Temple's bound for an excited level of H₁₂¹¹⁺ as a bicapped pentagonal antiprism

Nuclei 1–5 (charge 1) are at height z = 0.9, 1.275 from the z axis, at azimuths 0°, 72°, …, 288°; nuclei 6–10 (charge 1) are at height z = −0.9, 1.275 from the z axis, at azimuths 36°, 108°, …, 324°; nucleus 11 (charge 1) is at (0,0,1.8); nucleus 12 (charge 1) is at (0,0,−1.8). They are held fixed. An electron in ℝ³, at distances r₁, …, r₁₂ from them, has H = −½Δ − 1/r₁ − … − 1/r₁₂ in atomic units. We enclose the lowest level E that transforms like z under D₅d, about the centroid, from a trial function's mean ⟨H⟩ and variance σ².

Bounds are rounded outwards (lower ones down, upper ones up), and gaps come from the printed numbers. Each basis's ⟨H⟩ and Eckart's numerator are rounded up, and ρ and Eckart's denominator down.

The point group D₅d makes the sites within {1–10} and {11,12} equivalent. The distances, which the sums use unrounded, are
site | to 1–10 | to 11,12 | others' charge/distance, summed
1 | 1.50 (×2), 1.96 (×2), 2.43 (×2), 2.74 (×2), 3.12 | 1.56, 2.99 | 5.20
11 | 1.56 (×5), 2.99 (×5) | 3.6 | 5.16

All trial functions below have E's symmetry. If ρ is at most the next level of that symmetry, then ⟨(H−E)(H−ρ)⟩ ≥ 0, so E ≥ ⟨H⟩ − σ²/(ρ − ⟨H⟩) once ⟨H⟩ < ρ. Birman–Schwinger with N Sturmian shells on each of the 12 sites and a bounded tail certifies these floors under the first three such levels:
N | lowest | second | third | time
2 | −11.0 | −10.9 | −9.05 | 30 ms
4 | −6.51 | −5.44 | −4.45 | 20 ms
6 | −6.09 | −4.38 | −3.81 | 30 ms
8 | −6.07 | −4.22 | −3.76 | 70 ms
12 | −6.05 | −4.18 | −3.75 | 0.4 s
18 | −6.048 | −4.168 | −3.749 | 5.5 s
So take ρ = −4.17.

As a first trial function u, add up
6e^(−1.2rᵢ²) + 2e^(−8rᵢ²) for i = 1–5, and its negative for i = 6–10;
10e^(−1.2rᵢ²) + 2e^(−8rᵢ²) for i = 11, and its negative for i = 12.
With T = −½Δ and V = T − H, normalized u has ⟨T⟩ = 1.26, ⟨V⟩ = 7.12, ‖Tu‖² = 3.44, 2⟨Tu,Vu⟩ = 21.03 and ⟨V²⟩ = 53.16. So ⟨H⟩ is in [−5.87, −5.86] and σ² = ‖Hu‖² − ⟨H⟩² ≈ 3.44 − 21.03 + 53.16 − 34.39, from unrounded integrals, is at most 1.18, which gives E ≥ −5.87 − 1.18/1.69 ≥ −6.57.

Now give each site Gaussians with exponents 0.025×2.5ʲ, j = 0–32 for s, 0–16 for p, 0–7 for d and 2–5 for f, and keep their combinations of that symmetry; the interval integrals take 130 s. Temple uses the Ritz vector, and Lehmann's bound is Temple's maximized over the basis, which grows in j or in angular momentum, whichever gives the smaller σ². The split is the percentage of σ² within 0.08 of a site, from 0.08 to 0.8, and beyond 0.8 (uncertified).
basis | size | ⟨H⟩ | σ² ≤ | split | Temple | Lehmann | its gap/(−E)
s, j≤4 | 10 | −5.866 | 1.36 | 28/51/21 | −6.67 | −6.56 | 11%
sp, j≤4 | 25 | −6.003 | 0.843 | 40/52/8 | −6.47 | −6.44 | 7.2%
sp, j≤7 | 40 | −6.038 | 0.375 | 79/13/8 | −6.24 | −6.23 | 3.2%
sp, j≤11 | 60 | −6.0399 | 0.105 | 58/13/29 | −6.097 | −6.087 | 0.78%
sp, j≤16 | 85 | −6.0399 | 0.0513 | 14/27/59 | −6.068 | −6.058 | 0.30%
spd, j≤16 | 117 | −6.04592 | 0.00664 | 92/4/4 | −6.0495 | −6.0494 | 0.058%
spd, j≤21 | 127 | −6.045928 | 0.00117 | 57/21/22 | −6.04656 | −6.04647 | 0.0090%
spd, j≤26 | 137 | −6.045928 | 0.000613 | 19/40/41 | −6.04626 | −6.04617 | 0.0040%
spdf, j≤26 | 157 | −6.0459575 | 8.54×10⁻⁵ | 76/15/9 | −6.046004 | −6.046001 | 0.00072%
spdf, j≤32 | 169 | −6.0459575 | 2.68×10⁻⁵ | 23/48/29 | −6.045972 | −6.045970 | 0.00021%
In the last row Temple's bound is 2.68×10⁻⁵/1.88 ≈ 1.4×10⁻⁵ under ⟨H⟩, and beats the Sturmian floor −6.048.

Raising the top exponent from 58208 to 5.7×10⁶ divides σ² by 5.7 and lifts Temple's bound by 0.0029, while the unrounded ⟨H⟩ moves by 4×10⁻⁹. A missing cusp costs variance in proportion to (charge × ψ)² at the site. The best ψ has |ψ| = 0.23 at {1–10} and |ψ| = 0.37 at {11,12}, which, counting every site, predicts shares of 66% and 34%; within 0.08 of the sites, the row spd, j≤16 has 67% and 33%. In the row sp, j≤16, Lehmann's vector cuts Temple's error, measured from −6.0459575, 1.8-fold although only 90% of it is the wanted state; 10% is the last row's second Ritz state, at −4.16.

Leaving out some of the 169 functions moves the two unrounded bounds as follows:
left out | ⟨H⟩ rises by | Lehmann falls by
j>11 | 3.7×10⁻⁶ | 0.031
exponents up to 0.0625 | 2.7×10⁻⁸ | 6.1×10⁻⁸
p | 0.0013 | 0.0093
d | 0.00040 | 0.0019
f | 2.9×10⁻⁵ | 0.00017
those on {1–10} | 0.036 | 0.044
those on {11,12} | 0.0097 | 0.0074

The second level's floor from N = 2, −10.9, is under E itself and can't serve as ρ. With ρ = −5.44 from N = 4, Temple's last gap would be 4.4×10⁻⁵ in place of 1.4×10⁻⁵. Lehmann's method with two levels under ρ = −3.75 gives E ≥ −6.045968. Its floor for the second level of this symmetry, with the second Ritz value, puts that level in [−4.16427, −4.16406], which is [1.88168, 1.88191] above E. By Eckart's inequality, at most (⟨H⟩ − E)/(ρ − E) ≤ 1.1×10⁻⁵/1.87 ≤ 5.9×10⁻⁶ of the last Ritz vector's squared norm lies outside the true state. Altogether −6.045968 ≤ E ≤ −6.0459575.